Is there a gap in a qubit chain with the moves 0001 ↔ 0010 and 0100 ↔ 1000?

Each site of an infinite chain has the states |0⟩, |1⟩, and H = Σhᵢ, where hᵢ acts on 4 consecutive sites as P₁ + P₂ + P₃, with orthogonal projectors on
P₁: 2|0001⟩ − |0010⟩
P₂: 3|0100⟩ − 2|1000⟩
P₃: |1010⟩
Bound Δ, the infimum of the positive spectrum over all finite defects and domain walls between zero-energy states.

All bounds are rounded outwards (lower ones down, upper ones up). The percentage width comes from the printed bounds, as does the percentage after “at least”, which is rounded down.

The moves conserve the count N(1). Up to period 3, the repeating patterns on which no term acts are 0, 1 and 011.

Upper bounds. H maps a finite defect in such patterns only to other shapes and positions of it, and any positive level among these is at least Δ (z is the Bloch phase per step, tried at ±1). A search of hundreds of defects for low levels gave these examples:
- …111 000110 111…, …111 001010 111… and …111 0100110 111… form a closed class, which stays in place. On it 65H = [[72,−26,−30], [−26,78,0], [−30,0,110]]. Here the lowest level is (65 − 3√65)/65 ≤ 0.6279.
- …000 1 000… only hops, in steps of 1. On it 65H = 130 − 56z − 56z⁻¹. At z = 1 this is 18/65.
- …111 000 111…, …111 0100 111… and …111 0010 111… form a closed class, which stays in place. On it 65H = [[72,−30,−26], [−30,110,0], [−26,0,13]]. Here the lowest level is (65 − √3965)/65 ≤ 0.0312578.

On 5 sites, h₁+h₂ splits the strings on which it acts into connected classes:
00001 00010 00100 01000 10000: [[52,−26,0,0,0], [−26,65,−26,0,0], [0,−26,58,−30,0], [0,0,−30,65,−30], [0,0,0,−30,20]]/65, characteristic polynomial x(65x² − 69x + 16)(65x² − 191x + 138), eigenvalues 0, (69 − √601)/130, (69 + √601)/130, 1.28, 1.66
00011 00101: [[4,−2], [−2,1]]/5, eigenvalues 0, 1
01001 10001 10010: [[45,−30,0], [−30,72,−26], [0,−26,13]]/65, characteristic polynomial x(65x² − 130x + 49), eigenvalues 0, (65 − 4√65)/65, (65 + 4√65)/65
01010 (and 2 more with this spectrum): 1
10100 11000: [[22,−6], [−6,4]]/13, characteristic polynomial 13x² − 26x + 4, eigenvalues (13 − 3√13)/13, (13 + 3√13)/13

On 7 sites, h₁+h₂+h₃+h₄ has these lowest classes:
0000001 0000010 0000100 0001000 0010000 0100000 1000000: [[52,−26,0,0,0,0,0], [−26,65,−26,0,0,0,0], [0,−26,110,−56,0,0,0], [0,0,−56,130,−56,0,0], [0,0,0,−56,78,−30,0], [0,0,0,0,−30,65,−30], [0,0,0,0,0,−30,20]]/65, eigenvalues 0.00154, 0.322, 0.506, 1.05, …
the 18 strings connected to 0000011: eigenvalues 0.154, 0.178, 0.291, 0.402, …
the 15 strings connected to 0000111: eigenvalues 0.160, 0.196, 0.346, 0.431, …
0001100 0010100 0011000: [[52,−26,0], [−26,123,−30], [0,−30,20]]/65, characteristic polynomial 65x³ − 195x² + 128x − 16, eigenvalues 0.164, 0.707, 2.13
0101001 0110001 0110010 (and 2 more with this spectrum): [[110,−30,0], [−30,72,−26], [0,−26,13]]/65, characteristic polynomial (x − 1)(65x² − 130x + 4), eigenvalues (65 − √3965)/65, 1, (65 + √3965)/65
0110100 0111000 (and 1 more with this spectrum): [[22,−6], [−6,4]]/13, characteristic polynomial 13x² − 26x + 4, eigenvalues (13 − 3√13)/13, (13 + 3√13)/13
1010100 1011000: [[35,−6], [−6,4]]/13, characteristic polynomial 13x² − 39x + 8, eigenvalues (39 − √1105)/26, (39 + √1105)/26

Lower bounds. Let εₘ be the least nonzero level of m consecutive terms with open ends. Terms more than 3 apart commute, so their products are ≥ 0, and ‖h‖ ≤ 1. Squaring the block and adding its translates, as Knabe did, then gives Δ ≥ (mεₘ − 3²)/(m − 3), which no length below makes positive. More flexibly, a semidefinite program makes Σᵢⱼhᵢhⱼ/(m − |i − j|) − γΣhᵢ/m + Y⊗1 − 1⊗Y ≥ 0 on the block, where Y acts on the excited states of m − 1 terms, within each class of strings that they connect. Over all translates Y cancels and only distant products are missing, so H² ≥ γH and Δ ≥ γ.
m | largest matrix | εₘ ≥ | in the class of | unknowns in Y | γ | seconds
4 | 18 | 0.00153 | 0000001 | 101 | fails (≈ −0.095) | 0.05
5 | 40 | 0.00165 | 00000001 | 379 | 0.0301 | 0.3
6 | 80 | 0.00169 | 000000001 | 1601 | 0.0312577 | 1
7 | 177 | 0.00171 | 0000000001 | – | not run | 0.09
8 | 333 | 0.00171 | 00000000001 | – | not run | 0.2

What mattered at m = 6. Each version of that inequality is limited by a worst block state (uncertified), whose products at distance 0, 1, … add up to about the best γ, in units of its energy. With Y = 0 it has 4, 9, 4, 30, 46, 7% of its energy on successive terms (averaged over degenerate states), whereas Y forces equal shares.
version | % of its energy in the leading parts of h | products by distance | γ
Y = 0 | P₂: 63, P₃: 26, P₁: 11 | 1.000, −0.882, 0.388, −0.953, ≈0, ≈0 | none
no products beyond distance 3 | P₂: 56, P₃: 29, P₁: 15 | 1.0000, −0.8409, 0.1085, −0.2436 | 0.0239
full | P₂: 50, P₃: 37, P₁: 13 | 1.0000, −0.9687, ≈0, ≈0, ≈0, ≈0 | 0.0312577

So 0.0312577 ≤ Δ ≤ 0.0312578, a width of under 0.001% of the upper bound. The level ε₈ ≤ 0.00172, with 27, 10, 42, 14, 5, 2, <1, <1% of its energy on successive terms, lies at least 94% below Δ: the ends put it inside the bulk gap.